Vibrational levels v = 0 to 4 of ¹³³Cs³¹P

The ³Σ⁻ state of ¹³³Cs³¹P, not rotating and with electron spin ignored, is modelled in cm⁻¹ on the whole line by

H = −0.6314 d²/dx² + V, V = 10400y² + 900y⁴ + 800y⁵ + 200y⁶, y = 1 − e⁻ˣ < 1.

Here x = 0.97(r − 3.322) for a bond length r in Å, and the reduced mass 25.12 u gives the kinetic coefficient K = 0.6314. V was fitted to CCSD(T)/def2-TZVPP energies from 3.00 to 3.83 Å (rms error 0.08 cm⁻¹ about its unrounded minimum) and made to keep a single well outside that range; the rounded numbers define H.

Enclose the eigenvalues E₀ < … < E₄. Could a single Morse curve have these 5 levels? All claims are about this model, not about experiment.

Bounds, including derived ones and any figure marked "at least", are rounded outwards (lower ones down, upper ones up). Unless stated otherwise, widths and differences come from the printed numbers.

A lower bound on E₄ from a trial function needs one on E₅ first. The Morse curve M = 10500y² − 4 lies under V, since V − M ≈ 4 − 100y² + 900y⁴ + 800y⁵ + 200y⁶ is never negative for y ≤ 1 (Sturm's theorem). Its levels, 162.8459(v + ½) − 0.6314(v + ½)² − 4, are lower bounds by the min–max principle: E₀ ≥ 77.2, E₁ ≥ 238.8, E₂ ≥ 399.1, E₃ ≥ 558.2, E₄ ≥ 716.0 and E₅ ≥ 872.5.

As trial functions take φ_v = exp(−(128.21 − v)x − 128.7e⁻ˣ) L_v^(256.42 − 2v)(257.4e⁻ˣ), with L a Laguerre polynomial. They are the eigenfunctions of a Morse curve close to 10458(y + 7.77×10⁻⁵)², and their mean energies ε and variances σ² are rational. Kato's inequalities, ε − σ²/(β − ε) ≤ E_v ≤ ε + σ²/(ε − α) for E_(v−1) ≤ α < ε < β ≤ E_(v+1), pass each level's best bound so far to its neighbour. Going down, the first step is 718.278446 − 0.57155/(872.5 − 718.278446) for E₄. Going up from E₀ ≤ 80.91744, the first step is 241.889393 + 0.09869/160.971953 for E₁.

v | ε | σ² | lower | upper
0 | 80.917438 | 0.05607 | 80.91708 | 80.91744
1 | 241.889393 | 0.09869 | 241.88877 | 241.89001
2 | 401.769942 | 0.1479 | 401.76901 | 401.77087
3 | 560.564531 | 0.22605 | 560.56309 | 560.56596
4 | 718.278446 | 0.57155 | 718.27473 | 718.28207

Lehmann's method uses all functions at once: if (H − λ)(H − 872.5) is negative on a j-dimensional space, at least j levels lie between λ and 872.5, and as at most 5 lie below that, E_(5−j) > λ. Take exp(−(124.21 + k)x − 128.7e⁻ˣ) for k = 0, …, N − 1, which span φ₀ to φ₄ at N = 5. With Ritz values from above, the widths, in parts per million of the fundamental (161.0 cm⁻¹), are as follows. The first row is the table above, and the others are taken before rounding. Only the first row's time includes optimizing the exponents.

functions | E₀ | E₁ | E₂ | E₃ | E₄ | time
one each | 2.2 | 7.7 | 12 | 18 | 46 | 600 ms
N = 5 | 0.0047 | 0.12 | 1.0 | 3.5 | 22 | 9 ms
N = 9 | <0.001 | <0.001 | <0.001 | <0.001 | 1.5 | 9 ms
N = 13 | <0.001 | <0.001 | <0.001 | <0.001 | <0.001 | 10 ms

Combining the same 5 functions divides the width by 470 for E₀, and by 2.1 for E₄. For v = 2, ε is provably below E_v (by 8.0×10⁻⁶), so the mean alone would have been a false upper bound. The best of these enclosures for ¹³³Cs³¹P, rounded outwards, are:

v | E_v | E_v − 2E_(v−1) + E_(v−2)
0 | [80.91723, 80.91724] | –
1 | [241.88918, 241.88919] | –
2 | [401.76995, 401.76996] | [−1.09120, −1.09116]
3 | [560.56436, 560.56437] | [−1.08638, −1.08634]
4 | [718.27696, 718.27697] | [−1.08183, −1.08179]

A Morse spectrum has equal second differences, so these levels are not one. Extrapolating it from the lowest three gives 6E₂ − 8E₁ + 3E₀ for v = 4. That lies in [718.25787, 718.25804], and is too low by at least 0.018 cm⁻¹.

Gaps and ratios use the printed bounds unless stated. Intermediate decimals and uncertified values are each rounded from full precision.